Building the Kantorovich potential of four dipoles on 9 sites of a triangular lattice

A finite lattice model has four dipoles, at most one per site. Along two unit vectors at 60°, the sites are A (4,0), B (1,1), C (2,1), D (3,1), E (0,2), F (1,2), G (2,2), H (3,2), J (1,3):

        A
   B C D
  E F G H
     J

The dipolar pair energy 400/r³ is rounded to w = 400, 77, 50, 22, 15, 10 at squared distances r² = 1, 3, 4, 7, 9, 12. The mean occupations are ρ = A 0.2, B 0.3, C 0.5, D 0.5, E 0.2, F 0.5, G 0.9, H 0.5, J 0.4. A plan is a mixture of configurations (lists of occupied sites) with these means, and V is the least mean repulsion of any plan. No quantum state with these occupations has less.

The pair energies are
   B   C   D   E   F   G   H   J
A 22  77 400  10  22  50  77  15
B    400  50 400 400  77  22  50
C        400  77 400 400  77  77
D             22  77 400 400  50
E                400  50  15  77
F                    400  50 400
G                        400 400
H                             77

Given any potential u on the sites, call a configuration's repulsion minus its sum of u its net energy. If c is the lowest of the 126 net energies, averaging gives V ≥ c + Σ u_i ρ_i. Start from the potential of ρ less the one unit of charge nearest the site (its own first), rounded: u = A 125, B 330, C 780, D 718, E 135, F 788, G 963, H 479, J 455. The lowest is ACFH, with c = 703 − 125 − 780 − 788 − 479 = −1469, so V ≥ −1469 + 2582.2 = 1113.2.

If every lowest configuration has at most k dipoles in a set S, but ρ(S) > k, raising u on S by δ gains δ(ρ(S) − k), until a fuller configuration ties. Each step scans many sets for an S with a large gain. It lists the configurations that are lowest, then one that ties with them soonest and its present net energy. A site written twice counts double, and is raised by 2δ.
1. S = CG has ρ = 1.4 but gets 1 from ACFH. ACEG has 2 there, at 664 − 125 − 780 − 135 − 963 = −1339, so δ = 130. Now u = (125, 330, 910, 718, 135, 788, 1093, 479, 455), c = −1599, V ≥ 1165.2.
2. S = DFG has ρ = 1.9 but gets 1 from ACEG, ACFH. BDGJ has 2 there, at 1027 − 330 − 718 − 1093 − 455 = −1569, so δ = 30. Now u = (125, 330, 910, 748, 135, 818, 1123, 479, 455), c = −1629, V ≥ 1192.2.
3. S = ADEFGHJ has ρ = 3.2 but gets 3 from ACEG, ACFH, BDGJ. AFGH has 4 there, at 999 − 125 − 818 − 1123 − 479 = −1546, so δ = 83. Now u = (208, 330, 910, 831, 218, 901, 1206, 562, 538), c = −1878, V ≥ 1208.8.
4. S = CDFGHJ has ρ = 3.3 but gets at most 3 from ACEG, ACFH, AFGH, BDGJ. CFGH has 4 there, at 1727 − 910 − 901 − 1206 − 562 = −1852, so δ = 26. Now u = (208, 330, 936, 857, 218, 927, 1232, 588, 564), c = −1956, V ≥ 1216.6.
5. S = DEF has ρ = 1.2 but gets 1 from ACFH, AFGH, BDGJ, CFGH. BDFG has 2 there, at 1404 − 330 − 857 − 927 − 1232 = −1942, so δ = 14. Now u = (208, 330, 936, 871, 232, 941, 1232, 588, 564), c = −1970, V ≥ 1219.4.
6. S = EFJ has ρ = 1.1 but gets 1 from ACFH, AFGH, BDFG, BDGJ, CFGH. CFHJ has 2 there, at 1081 − 936 − 941 − 588 − 564 = −1948, so δ = 22. Now u = (208, 330, 936, 871, 254, 963, 1232, 588, 586), c = −1992, V ≥ 1221.6.
7. S = ACDEFGJ has ρ = 3.2 but gets 3 from ACFH, AFGH, BDFG, BDGJ, CFGH, CFHJ. ACFG has 4 there, at 1349 − 208 − 936 − 963 − 1232 = −1990, so δ = 2. Now u = (210, 330, 938, 873, 256, 965, 1234, 588, 588), c = −1998, V ≥ 1222.
8. S = E has ρ = 0.2 but gets none from ACFG, ACFH, AFGH, BDFG, BDGJ, CFGH, CFHJ. CEGH has 1 there, at 1019 − 938 − 256 − 1234 − 588 = −1997, so δ = 1. Now u = (210, 330, 938, 873, 257, 965, 1234, 588, 588), c = −1998, V ≥ 1222.2.
9. S = ACDDGH has ρ = 3.1 but gets at most 3 from ACFG, ACFH, AFGH, BDFG, BDGJ, CEGH, CFGH, CFHJ. CDFH has 4 there, at 1404 − 938 − 873 − 965 − 588 = −1960, so δ = 38. Now u = (248, 330, 976, 949, 257, 965, 1272, 626, 588), c = −2112, V ≥ 1226.
10. S = EFJ has ρ = 1.1 but gets 1 from ACFG, ACFH, AFGH, BDFG, BDGJ, CDFH, CEGH, CFGH. DEFG has 2 there, at 1349 − 949 − 257 − 965 − 1272 = −2094, so δ = 18. Now u = (248, 330, 976, 949, 275, 983, 1272, 626, 606), c = −2130, V ≥ 1227.8.
11. S = ACDEFGHJJ has ρ = 4.1 but gets at most 4 from ACFG, ACFH, AFGH, BDFG, BDGJ, CDFH, CEGH, CFGH, DEFG. CDFJ has 5 there, at 1404 − 976 − 949 − 983 − 606 = −2110, so δ = 20. Now u = (268, 330, 996, 969, 295, 1003, 1292, 646, 646), c = −2210, V ≥ 1229.8.

No set is short now, yet the lowest configurations still can't be mixed into ρ. Maximizing over all potentials at once, a linear program, gives u = (268, 296, 996, 976, 268, 976, 1299, 646, 646), c = −2190 and V ≥ 1230.5. Its lowest configurations do yield a plan, which attains that bound:
probability | configuration | repulsion | sum of u
0.3 | BDGJ | 50 + 77 + 50 + 400 + 50 + 400 = 1027 | 3217
0.2 | AFGH | 22 + 50 + 77 + 400 + 50 + 400 = 999 | 3189
0.2 | CFGH | 400 + 400 + 77 + 400 + 50 + 400 = 1727 | 3917
0.1 | CDEG | 400 + 77 + 400 + 22 + 400 + 50 = 1349 | 3539
0.1 | CDFJ | 400 + 400 + 77 + 77 + 50 + 400 = 1404 | 3594
0.1 | CEGH | 77 + 400 + 77 + 50 + 15 + 400 = 1019 | 3209
Hence V = 0.3·1027 + 0.2·999 + 0.2·1727 + 0.1·1349 + 0.1·1404 + 0.1·1019 = 1230.5, which is 422.97 below the mean field, Σ_{i<j} w_ij ρ_i ρ_j = 1653.47. Relative to that 422.97, the gap was 28% initially, 5.1% after step 3, 2.1% after step 6, 1.1% after step 9 and 0.17% after step 11.

Since c doesn't depend on ρ, the same u is a tangent bound for every other density:
charge moved | tangent bound | exact | an optimal plan
0.1 from E to J | 1230.5 + 0.1·378 = 1268.3 | 1268.3 | 0.3 BDGJ + 0.3 CFGH + 0.1 ACGJ + 0.1 AFGH + 0.1 CDFH + 0.1 DEGJ
0.2 from H to E | 1230.5 − 0.2·378 = 1154.9 | 1159.6 | 0.3 BDGJ + 0.2 ACFG + 0.2 CEGH + 0.2 DEFG + 0.1 CFHJ
0.4 from G to F | 1230.5 − 0.4·323 = 1101.3 | 1118.2 | 0.3 CFHJ + 0.2 ACFH + 0.2 BDFG + 0.2 DEFG + 0.1 BDGJ
0.5 from D to E | 1230.5 − 0.5·708 = 876.5 | 1057.3 | 0.3 BFGH + 0.3 CEGJ + 0.2 AEFG + 0.1 CEGH + 0.1 CEHJ